Building the Kantorovich potential of three electrons on 11 sites of a square lattice

A finite lattice model has three electrons, at most one per site. The sites are A (0,0), B (1,0), C (2,0), D (3,0), E (0,1), F (1,1), G (2,1), H (3,1), J (0,2), K (1,2), L (2,2):

  A B C D
  E F G H
  J K L

The gate-screened pair energy 200(1/r − 1/√(r² + 36)) is rounded to w = 167, 109, 68, 58, 41, 37, 34, 27 at squared distances r² = 1, 2, 4, 5, 8, 9, 10, 13. The mean occupations are ρ = A 0.2, B 0.2, C 0.1, D 0.1, E 0.3, F 0.7, G 0.2, H 0.1, J 0.6, K 0.3, L 0.2. A plan is a mixture of configurations (lists of occupied sites) with these means, and V is the least mean repulsion of any plan. No quantum state with these occupations has less.

The pair energies are
    B   C   D   E   F   G   H   J   K   L
A 167  68  37 167 109  58  34  68  58  41
B     167  68 109 167 109  58  58  68  58
C         167  58 109 167 109  41  58  68
D              34  58 109 167  27  41  58
E                 167  68  37 167 109  58
F                     167  68 109 167 109
G                         167  58 109 167
H                              34  58 109
J                                 167  68
K                                     167

Given any potential u on the sites, call a configuration's repulsion minus its sum of u its net energy. If c is the lowest of the 165 net energies, averaging gives V ≥ c + Σ u_i ρ_i. Start from the Hartree potential Σ_{j≠i} w_ij ρ_j, rounded: u = A 252, B 301, C 257, D 167, E 343, F 300, G 316, H 198, J 237, K 346, L 261. The lowest is CEK, with c = 225 − 257 − 343 − 346 = −721, so V ≥ −721 + 847.1 = 126.1.

If every lowest configuration has at most k electrons in a set S, but ρ(S) > k, raising u on S by δ gains δ(ρ(S) − k), until a fuller configuration ties. Each step scans many sets for an S with a large gain. It lists the configurations that are lowest, then one that ties with them soonest and its present net energy.
1. S = FJ has ρ = 1.3 but gets none from CEK. BGJ has 1 there, at 225 − 301 − 316 − 237 = −629, so δ = 92. Now u = (252, 301, 257, 167, 343, 392, 316, 198, 329, 346, 261), c = −721, V ≥ 245.7.
2. S = ADEFL has ρ = 1.5 but gets at most 1 from BGJ, CEK. FJL has 2 there, at 286 − 392 − 329 − 261 = −696, so δ = 25. Now u = (277, 301, 257, 192, 368, 417, 316, 198, 329, 346, 286), c = −746, V ≥ 258.2.
3. S = ABEFH has ρ = 1.5 but gets 1 from CEK, FJL. AFJ has 2 there, at 286 − 277 − 417 − 329 = −737, so δ = 9. Now u = (286, 310, 257, 192, 377, 426, 316, 207, 329, 346, 286), c = −755, V ≥ 262.7.
4. S = BFG has ρ = 1.1 but gets at most 1 from AFJ, CEK, EFL, FJL. FGJ has 2 there, at 334 − 426 − 316 − 329 = −737, so δ = 18. Now u = (286, 328, 257, 192, 377, 444, 334, 207, 329, 346, 286), c = −773, V ≥ 264.5.
5. S = BCDHK has ρ = 0.8 but gets none from AFJ, EFL, FGJ, FJL. CFJ has 1 there, at 259 − 257 − 444 − 329 = −771, so δ = 2. Now u = (286, 330, 259, 194, 377, 444, 334, 209, 329, 348, 286), c = −773, V ≥ 266.1.
6. S = ABCDFGHKL has ρ = 2.1 but gets 2 from AFJ, CFJ, DFJ, EFL, EGK, FGJ, FJL. AFL has 3 there, at 259 − 286 − 444 − 286 = −757, so δ = 16. Now u = (302, 346, 275, 210, 377, 460, 350, 225, 329, 364, 302), c = −805, V ≥ 267.7.
7. S = B has ρ = 0.2 but gets none from AFJ, AFL, CFJ, DFJ, EFL, EGK, FGJ, FJL. BEK has 1 there, at 286 − 346 − 377 − 364 = −801, so δ = 4. Now u = (302, 350, 275, 210, 377, 460, 350, 225, 329, 364, 302), c = −805, V ≥ 268.5.
8. S = H has ρ = 0.1 but gets none from AFJ, AFL, BEK, BFJ, CFJ, DFJ, EFL, EGK, FGJ, FJL. FHJ has 1 there, at 211 − 460 − 225 − 329 = −803, so δ = 2. Now u = (302, 350, 275, 210, 377, 460, 350, 227, 329, 364, 302), c = −805, V ≥ 268.7.

The lowest configurations can now be mixed into ρ, and such a plan attains the bound:
probability | configuration | repulsion | sum of u
0.2 | BEK | 109 + 68 + 109 = 286 | 1091
0.1 | AFJ | 109 + 68 + 109 = 286 | 1091
0.1 | AFL | 109 + 41 + 109 = 259 | 1064
0.1 | CFJ | 109 + 41 + 109 = 259 | 1064
0.1 | DFJ | 58 + 27 + 109 = 194 | 999
0.1 | EGK | 68 + 109 + 109 = 286 | 1091
0.1 | FGJ | 167 + 109 + 58 = 334 | 1139
0.1 | FHJ | 68 + 109 + 34 = 211 | 1016
0.1 | FJL | 109 + 109 + 68 = 286 | 1091
Hence V = 0.2·286 + 0.1·286 + 0.1·259 + 0.1·259 + 0.1·194 + 0.1·286 + 0.1·334 + 0.1·211 + 0.1·286 = 268.7, which is 154.69 below the mean field, Σ_{i<j} w_ij ρ_i ρ_j = 423.39. Relative to that 154.69, the gap was 92% initially, 6.8% after step 2, 2.7% after step 4, 0.65% after step 6 and 0.13% after step 7.

Since c doesn't depend on ρ, the same u is a tangent bound for every other density:
charge moved | tangent bound | exact | an optimal plan
0.1 from B to K | 268.7 + 0.1·14 = 270.1 | 271.4 | 0.2 EGK + 0.2 FJL + 0.1 AFJ + 0.1 AFK + 0.1 BEK + 0.1 CFJ + 0.1 DFJ + 0.1 FHJ
0.1 from G to H | 268.7 − 0.1·123 = 256.4 | 256.4 | 0.2 BEK + 0.2 FHJ + 0.1 AFJ + 0.1 AFL + 0.1 CFJ + 0.1 DFJ + 0.1 EGK + 0.1 FJL
0.2 from E to J | 268.7 − 0.2·48 = 259.1 | 266 | 0.2 FJL + 0.1 AFJ + 0.1 AGK + 0.1 BEK + 0.1 BJK + 0.1 CFJ + 0.1 DFJ + 0.1 FGJ + 0.1 FHJ
0.3 from J to F | 268.7 + 0.3·131 = 308 | 318.9 | 0.2 BFK + 0.2 FGJ + 0.1 AFK + 0.1 AFL + 0.1 CFJ + 0.1 DEF + 0.1 EFH + 0.1 EFL